Blume–Capel model on the checkerboard lattice, with J₁, J₂, J₃, J₄, h and D

The infinite checkerboard lattice consists of the integer points (x, y) with x + y odd, with metric R² = x² + y². Only symmetries that also keep the grid of points with x and y both even count. Each site has a spin S = 0 or ±1, and H = Σ J SᵢSⱼ + Σ D Sᵢ² − Σ h Sᵢ, counting each pair once, with couplings labelled by symmetry class.

class | R² | example | pairs per site
1 | 2 | (1,0) to (0,1) | 2
2 | 4 | (−1,0) to (1,0) | 1
3 | 8 | (−1,0) to (1,2) | 2
4 | 10 | (3,0) to (0,1) | 4

Bound the ground-state energy per site, E₀, for (J₁, J₂, J₃, J₄, h, D) = (4, 1, 2, −1, 7, 8), (3, 2, 2, −2, 14, 2), (3, −1, 1, −1, 1, 1), (−10, 8, 5, −2, 14, 21), (4, −1, −1, −1, 1, 7), (4, 3, 4, 4, 20, 15) and (−5, −1, 1, 2, 5, 1).

With spatial averages M = ⟨S⟩, Q = ⟨S²⟩ and C = ⟨SᵢSⱼ⟩, the energy per site is E = 2J₁C₁ + J₂C₂ + 2J₃C₃ + 4J₄C₄ − hM + DQ. An inequality that holds in every state of a small cluster can be averaged over all the cluster's symmetry images. That makes it a linear constraint on these moments in any configuration, periodic or not. Below, a, b, c, … are the values on a cluster's sites, in order, and brackets give the classes of their pairs. Each step adds a constraint that the last optimum violates, and minimizes E again. The steps were picked from a wider search, with the final certificate known.

For (4, 1, 2, −1, 7, 8), E = −7M + 8Q + 8C₁ + C₂ + 4C₃ − 4C₄. Term by term, E ≥ −24 at the moments (M, Q, C₁, C₂, C₃, C₄) = (1, 0, −1, −1, −1, 1).
On the site a (1,0), the integer N = a has ⟨N⟩ = M and ⟨N²⟩ = Q, so N(N−1) ≥ 0 gives L₁ = −M + Q ≥ 0. It was −1 at the last optimum; now linear programming gives E ≥ −17 at (0, 0, −1, −1, −1, 1).
On (1,0), (0,1) [in class 1], (a+b)(a+b−1) ≥ 0 gives L₂ = −M + Q + C₁ ≥ 0. It was −1; now E ≥ −10 at (−1, 0, −1, −1, −1, 1).
On (−1,0), (1,2) [in class 3], (a+b)(a+b+1) ≥ 0 gives L₃ = M + Q + C₃ ≥ 0. It was −2; now E ≥ −9 at (0, 1, −1, −1, −1, 1).
On the straight row a (0,−1), b (1,0), c (2,1) [ab, bc in class 1; ac in 3], (a+b+c)(a+b+c−1) ≥ 0 gives L₄ = −3M + 3Q + 4C₁ + 2C₃ ≥ 0. It was −3; now E ≥ −5 at (0, 0, 0, −1, 0, 1).
On (0,−1), (3,0), (1,2) [bc in 3; ab, ac in 4], (b+c−a)(b+c−a−1) ≥ 0 gives L₅ = −M + 3Q + 2C₃ − 4C₄ ≥ 0. It was −4; now E ≥ −3 at (0, 1, −1, −1, 1/2, 1).
On the square a (0,−1), b (−1,0), c (1,0), d (0,1) [ab, ac, bd, cd in 1; ad, bc in 2], N = a+b+c+d has ⟨N⟩ = 4M and ⟨N²⟩ = 4Q + 8C₁ + 4C₂, so N(N−1) ≥ 0 gives L₆ = −M + Q + 2C₁ + C₂ ≥ 0. It was −2; now E ≥ −1 at (1, 1, 0, 0, 0, 1/2).
On the sites of L₆, N = a+b+c+d has ⟨N⟩ = 4M and ⟨N²⟩ = 4Q + 8C₁ + 4C₂, so (N−1)(N−2) ≥ 0 gives L₇ = 1 − 6M + 2Q + 4C₁ + 2C₂ ≥ 0. It was −3, but (1/4, 1, −3/4, 3/4, 3/8, 7/8) still reaches −1.
On a (0,−1), b (1,0), c (3,0), d (0,1) [ab, bd in 1; ad, bc in 2; ac, cd in 4], N = a+b−c+d has ⟨N⟩ = 2M and ⟨N²⟩ = 4Q + 4C₁ − 4C₄, so N(N−1) ≥ 0 gives L₈ = −M + 2Q + 2C₁ − 2C₄ ≥ 0. It was −3/2; now E ≥ −1/4 at (1/4, 1/4, 0, 0, 0, 1/8).
The certificate is E + 1/4 = (5/4)L₄ + (3/4)L₅ + (1/2)L₆ + (1/4)L₇ + (1/2)L₈, in which no term is negative. From above, a search of periodic cells suggests S = +1 at (3,0), (−2,1), (0,1), (3,2); otherwise S = 0, with periods (4,4), (4,−4) (16-site 2√2×2√2 cell). Per cell SᵢSⱼ sums to 0 over 32, 0 over 16, 0 over 32 and 8 over 64 pairs, which matches the optimum, so E₀ = −1/4.
Relative to the ordering energy (a uniformly random configuration’s energy minus this one’s), 16/3 + 1/4 = 67/12, the gap went 425%, 300%, 175%, 157%, 85%, 49%, 13%, 13%, 0, and dropping one constraint reopens it to 60% (L₄), 49% (L₅), 9.0% (L₆), 13% (L₇) or 13% (L₈). For general couplings the multipliers are 2J₄ + D − J₁ − J₃ on L₁, (J₁ − J₂ + 2J₃ + 2J₄)/4 on L₄, (J₂ + 2J₃ − J₁ − 2J₄)/4 on L₅, (2J₂ + 2J₄ − h + D)/2 on L₆, (h − 2J₄ − D)/4 on L₇ and (J₁ − J₂ − 2J₃ − 2J₄)/2 on L₈. Varying h alone, the proof holds for 6 ≤ h ≤ 8. Below 6 the structure is beaten by S = 0 everywhere, with moments (0, 0, 0, 0, 0, 0). Above 8 it is beaten by S = +1 where y ≡ 0 mod 3; otherwise S = 0 (6-site cell), with moments (1/3, 1/3, 0, 1/6, 0, 1/6).

For (3, 2, 2, −2, 14, 2), E = −14M + 2Q + 6C₁ + 2C₂ + 4C₃ − 8C₄. With L₁ to L₈, E ≥ −25/2 at (1, 1, 1/4, 1, −1/2, 1/4).
On the sites of L₃, (a+b)(a+b−1) ≥ 0 gives L₉ = −M + Q + C₃ ≥ 0. It was −1/2, but (1, 1, 1/4, 1, 0, 1/2) still reaches −25/2.
On the sites of L₂, −a − b + ab ≥ −1 in all 3² states, so L₁₀ = 1 − 2M + C₁ ≥ 0. It was −3/4; now E ≥ −11 at (1, 1, 1, −1/2, 0, 1/2).
On (−1,0), (1,0) [in class 2], (a+b−1)(a+b−2) ≥ 0 gives L₁₁ = 1 − 3M + Q + C₂ ≥ 0. It was −3/2; now E ≥ −41/4 at (5/8, 1, 1/4, −1/8, −3/8, 13/32).
On the sites of L₅, −ab − ac + bc ≥ −1 in all 3³ states, so L₁₂ = 1 + C₃ − 2C₄ ≥ 0. It was −3/16; now E ≥ −19/2 at (5/8, 7/8, 1/4, 0, −1/4, 3/8).
On the sites of L₆, N = a+b+c+d has ⟨N⟩ = 4M and ⟨N²⟩ = 4Q + 8C₁ + 4C₂, so (N−2)(N−3) ≥ 0 gives L₁₃ = 3 − 10M + 2Q + 4C₁ + 2C₂ ≥ 0. It was −1/2; now E ≥ −9 at (3/4, 11/12, 1/2, 1/3, −1/6, 5/12).
The certificate is E + 9 = 2L₁₀ + 4L₁₂ + L₁₃. Take S = −1 at (3,0), (−2,1), (0,1), (3,2); otherwise S = +1, with periods (4,4), (4,−4) (16-site 2√2×2√2 cell). Per cell SᵢSⱼ sums to 0 over 32, 0 over 16, 0 over 32 and 32 over 64 pairs, and the moments are (1/2, 1, 0, 0, 0, 1/2), so E₀ = −9.
Relative to the ordering energy, 4/3 + 9 = 31/3, the gap went 34%, 34%, 19%, 12%, 4.8%, 0, and dropping one constraint reopens it to 8.7% (L₁₀), 9.7% (L₁₂) or 4.8% (L₁₃). The simpler choice of S = +1 everywhere has moments (1, 1, 1, 1, 1, 1), so the certificate's nonzero term is L₁₃ = 1, and it lies 1 above the lower bound.

For (3, −1, 1, −1, 1, 1), E = −M + Q + 6C₁ − C₂ + 2C₃ − 4C₄. With L₁ to L₁₃, E ≥ −37/5 at (−3/5, 1, −1, 1, −2/5, 3/10).
On (1,0), (3,0), (0,1) [ac in 1; ab in 2; bc in 4], −ab + ac − bc ≥ −1 in all 3³ states, so L₁₄ = 1 + C₁ − C₂ − C₄ ≥ 0. It was −13/10; now E ≥ −66/13 at (−5/13, 1, −19/26, 1/13, −8/13, 5/26).
On the sites of L₄, ab + ac + bc ≥ −1 in all 3³ states, so L₁₅ = 1 + 2C₁ + C₃ ≥ 0. It was −14/13; now E ≥ −4 at (1/4, 1, −7/16, 1/8, −1/8, 7/16).
The certificate is E + 4 = L₆ + L₁₂ + 2L₁₄ + L₁₅. Take S = −1 where 3x + y ≡ 1, 3 mod 8; otherwise S = +1 (8-site cell). Per cell SᵢSⱼ sums to −8 over 16, 0 over 8, 0 over 16 and 16 over 32 pairs, and the moments are (0, 1, −1/2, 0, 0, 1/2), so E₀ = −4.
Relative to the ordering energy, 2/3 + 4 = 14/3, the gap went 73%, 23%, 0, and dropping one constraint reopens it to 11% (L₁₂), 32% (L₁₄) or 23% (L₁₅). Dropping just L₆ costs nothing. The simpler choice of S = −1 where y ≡ 0 mod 3; otherwise S = +1 (6-site cell) has moments (1/3, 1, −1/3, 1/3, −1/3, 1/3), so the certificate's nonzero term is L₆ = 1/3, and it lies 1/3 above the lower bound.

For (−10, 8, 5, −2, 14, 21), E = −14M + 21Q − 20C₁ + 8C₂ + 10C₃ − 8C₄. With L₁ to L₁₅, E ≥ −28 at (0, 0, 1, −1, 0, 0).
On the sites of L₁₁, (a+b)(a+b−1) ≥ 0 gives L₁₆ = −M + Q + C₂ ≥ 0. It was −1; now E ≥ −20 at (0, 0, 1, 0, 0, 0).
On the sites of L₄, (a−b+c)(a−b+c−1) ≥ 0 gives L₁₇ = −M + 3Q − 4C₁ + 2C₃ ≥ 0. It was −4; now E ≥ −61/6 at (1/2, 5/6, 1, −1/3, 1, 1).
On (3,0), (0,1) [in class 4], (a−b)(a−b−1) ≥ 0 gives L₁₈ = Q − C₄ ≥ 0. It was −1/6; now E ≥ −137/14 at (1/2, 13/14, 1, −3/7, 6/7, 13/14).
On (0,−1), (3,0), (0,1) [ac in 2; ab, bc in 4], (a−b+c)(a−b+c−1) ≥ 0 gives L₁₉ = −M + 3Q + 2C₂ − 4C₄ ≥ 0. It was −16/7; now E ≥ −11/2 at (1/2, 1, 1, −1/2, 3/4, 3/8).
On the sites of L₆, N = b+c−a−d has ⟨N⟩ = 0 and ⟨N²⟩ = 4Q − 8C₁ + 4C₂, so N(N−1) ≥ 0 gives L₂₀ = Q − 2C₁ + C₂ ≥ 0. It was −3/2; now E ≥ −4 at (4/7, 6/7, 5/14, −1/7, −2/7, 5/14).
On the sites of L₃, −a − b + ab ≥ −1 in all 3² states, so L₂₁ = 1 − 2M + C₃ ≥ 0. It was −3/7; now E ≥ −7/2 at (1/2, 1/2, 1/4, 0, 0, 1/4).
The certificate is E + 7/2 = (7/2)L₁ + 2L₅ + (1/2)L₉ + L₁₇ + 8L₂₀ + (7/2)L₂₁. Take S = +1 at (1,0), (0,1), (2,1), (1,2); otherwise S = 0, with periods (4,0), (0,4) (8-site 2×2 cell). Per cell SᵢSⱼ sums to 4 over 16, 0 over 8, 0 over 16 and 8 over 32 pairs, which matches the optimum, so E₀ = −7/2.
Relative to the ordering energy, 14 + 7/2 = 35/2, the gap went 140%, 94%, 38%, 36%, 11%, 2.9%, 0, and dropping one constraint reopens it to 11% (L₁₇), 11% (L₂₀) or 2.9% (L₂₁). Dropping just L₁, L₅ or L₉ costs nothing. As Q = 1/2 + (1/2)L₁ + (1/2)L₉ − (1/2)L₂₁, any configuration within ε of E₀ has 1/2 − (1/7)ε ≤ Q ≤ 1/2 + ε.

For (4, −1, −1, −1, 1, 7), E = −M + 7Q + 8C₁ − C₂ − 2C₃ − 4C₄. With L₁ to L₂₁, E ≥ −13/2 at (−1, 0, −3/4, 1/2, 1, −1/4).
On the sites of L₂, (a+b)(a+b+1) ≥ 0 gives L₂₂ = M + Q + C₁ ≥ 0. It was −7/4; now E ≥ −3 at (0, 0, 0, 1, 1, 0).
On the sites of L₁₄, a² + c² − ab + 2ac − bc ≥ 0 in all 3³ states, so L₂₃ = 2Q + 2C₁ − C₂ − C₄ ≥ 0. It was −1; now E ≥ −20/9 at (−2/9, 7/9, −5/9, 1/9, 1, 1/3).
On the rectangle a (0,−1), b (−1,0), c (2,1), d (1,2) [ab, cd in 1; ac, bd in 3; ad, bc in 4], N = a+b−c−d has ⟨N⟩ = 0 and ⟨N²⟩ = 4Q + 4C₁ − 4C₃ − 4C₄, so N(N−1) ≥ 0 gives L₂₄ = Q + C₁ − C₃ − C₄ ≥ 0. It was −10/9; now E ≥ 0 at (1/4, 3/4, −1/2, 1/2, 1/4, 0).
The certificate is E = L₆ + 2L₂₃ + 2L₂₄. Take S = −1 where x ≡ 1 mod 2; otherwise S = +1 (2-site cell). Per cell SᵢSⱼ sums to −4 over 4, 2 over 2, 4 over 4 and −8 over 8 pairs, and the moments are (0, 1, −1, 1, 1, −1), so E₀ = 0.
Relative to the ordering energy, 14/3, the gap went 139%, 64%, 48%, 0, and dropping one constraint reopens it to 7.1% (L₆), 21% (L₂₃) or 48% (L₂₄).

For (4, 3, 4, 4, 20, 15), E = −20M + 15Q + 8C₁ + 3C₂ + 8C₃ + 16C₄. With L₁ to L₂₄, E ≥ −69/4 at (1/4, 1/4, 0, 0, 0, −1).
On the sites of L₁₈, (a+b)(a+b−1) ≥ 0 gives L₂₅ = −M + Q + C₄ ≥ 0. It was −1; now E ≥ −12 at (0, 1, 0, −1, −1, −1).
On the sites of L₅, (a+b+c)(a+b+c−1) ≥ 0 gives L₂₆ = −3M + 3Q + 2C₃ + 4C₄ ≥ 0. It was −3; now E ≥ −9/4 at (1/4, 3/4, −1/2, 1/2, 1/4, −1/2).
On a (2,−1), b (−1,0), c (0,1), d (1,2) [bc, cd in 1; ac, bd in 3; ab, ad in 4], N = a+b+c+d has ⟨N⟩ = 4M and ⟨N²⟩ = 4Q + 4C₁ + 4C₃ + 4C₄, so N(N−1) ≥ 0 gives L₂₇ = −M + Q + C₁ + C₃ + C₄ ≥ 0. It was −1/4; now E ≥ −2 at (1/4, 1, −3/8, 0, 3/8, −3/4).
On the sites of L₈, N = a+b+c+d has ⟨N⟩ = 4M and ⟨N²⟩ = 4Q + 4C₁ + 4C₂ + 4C₄, so (N−1)(N−2) ≥ 0 gives L₂₈ = 1 − 6M + 2Q + 2C₁ + 2C₂ + 2C₄ ≥ 0. It was −3/4; now E ≥ −5/4 at (1/4, 1/4, 0, 0, 0, 0).
The certificate is E + 5/4 = (1/2)L₂ + (1/2)L₆ + (3/2)L₂₅ + 2L₂₆ + 4L₂₇ + (5/4)L₂₈. Take S = +1 where y ≡ 1 mod 4; otherwise S = 0 (4-site cell). Per cell SᵢSⱼ sums to 0 over 8, 0 over 4, 0 over 8 and 0 over 16 pairs, which matches the optimum, so E₀ = −5/4.
Relative to the ordering energy, 10 + 5/4 = 45/4, the gap went 142%, 96%, 8.9%, 6.7%, 0, and dropping one constraint reopens it to 1.1% (L₆), 4.4% (L₂₅), 16% (L₂₆), 8.9% (L₂₇) or 6.7% (L₂₈). Dropping just L₂ costs nothing. For general couplings the multipliers are (4J₃ + h + 3D − 4J₁ − 16J₄)/2 on L₂, (2J₂ − h + D)/2 on L₆, (8J₁ − 4J₂ − 12J₃ + 24J₄ − h − 3D)/2 on L₂₅, J₂ + 2J₃ + D − 2J₁ − 4J₄ on L₂₆, 4J₁ − 2J₂ − 2J₃ + 8J₄ − 2D on L₂₇ and (h − D)/4 on L₂₈. Varying J₄ alone, the proof holds for 31/8 ≤ J₄ ≤ 65/16.

For (−5, −1, 1, 2, 5, 1), E = −5M + Q − 10C₁ − C₂ + 2C₃ + 8C₄. With L₁ to L₂₈, E ≥ −17 at (0, 1, 1, 1, 1/2, −1).
On the sites of L₄, −ab + ac − bc ≥ −1 in all 3³ states, so L₂₉ = 1 − 2C₁ + C₃ ≥ 0. It was −1/2; now E ≥ −16 at (0, 1, 1, 1, 1, −1).
On the sites of L₁₄, −ab − ac + bc ≥ −1 in all 3³ states, so L₃₀ = 1 − C₁ − C₂ + C₄ ≥ 0. It was −2; now E ≥ −71/7 at (4/7, 1, 15/28, 1/14, 1/7, −11/28).
On the sites of L₈, N = a−b+c+d has ⟨N⟩ = 2M and ⟨N²⟩ = 4Q − 4C₁ + 4C₄, so N(N−1) ≥ 0 gives L₃₁ = −M + 2Q − 2C₁ + 2C₄ ≥ 0. It was −3/7; now E ≥ −123/14 at (3/7, 1, 3/7, 3/14, −1/7, −5/14).
On a (0,−1), b (1,0), c (3,0), d (0,1), add these lines, whose means follow the arrows:
  b − (a + c + d) → −2M
  −(ab + bd) → −2C₁
  ad − bc → 0, in class 2
  ac + cd → 2C₄
Over 3⁴ states the least sum is −2, so L₃₂ = 1 − M − C₁ + C₄ ≥ 0. It was −3/14; now E ≥ −33/4 at (0, 1, 3/8, 0, −1/4, −5/8).
On the sites of L₅, ab + ac + bc ≥ −1 in all 3³ states, so L₃₃ = 1 + C₃ + 2C₄ ≥ 0. It was −1/2; now E ≥ −8 at (0, 1, 1/2, 0, 0, −1/2).
The certificate is E + 8 = (1/3)L₂₀ + (4/3)L₂₉ + (4/3)L₃₀ + (1/3)L₃₁ + (14/3)L₃₂ + (2/3)L₃₃. Take S = −1 where x − y ≡ 1, 3 mod 8; otherwise S = +1 (8-site cell). Per cell SᵢSⱼ sums to 8 over 16, 0 over 8, 0 over 16 and −16 over 32 pairs, which matches the optimum, so E₀ = −8.
Relative to the ordering energy, 2/3 + 8 = 26/3, the gap went 104%, 92%, 25%, 9.1%, 2.9%, 0, and dropping one constraint reopens it to 6.4% (L₂₉), 12% (L₃₀), 1.3% (L₃₁), 9.1% (L₃₂) or 2.9% (L₃₃). Dropping just L₂₀ costs nothing. As C₂ = (2/3)L₂₀ − (1/3)L₂₉ − (1/3)L₃₀ − (1/3)L₃₁ + (1/3)L₃₂ + (1/3)L₃₃, any configuration within ε of E₀ has −ε ≤ C₂ ≤ 2ε.

The searches whose results were kept took 0.5 s.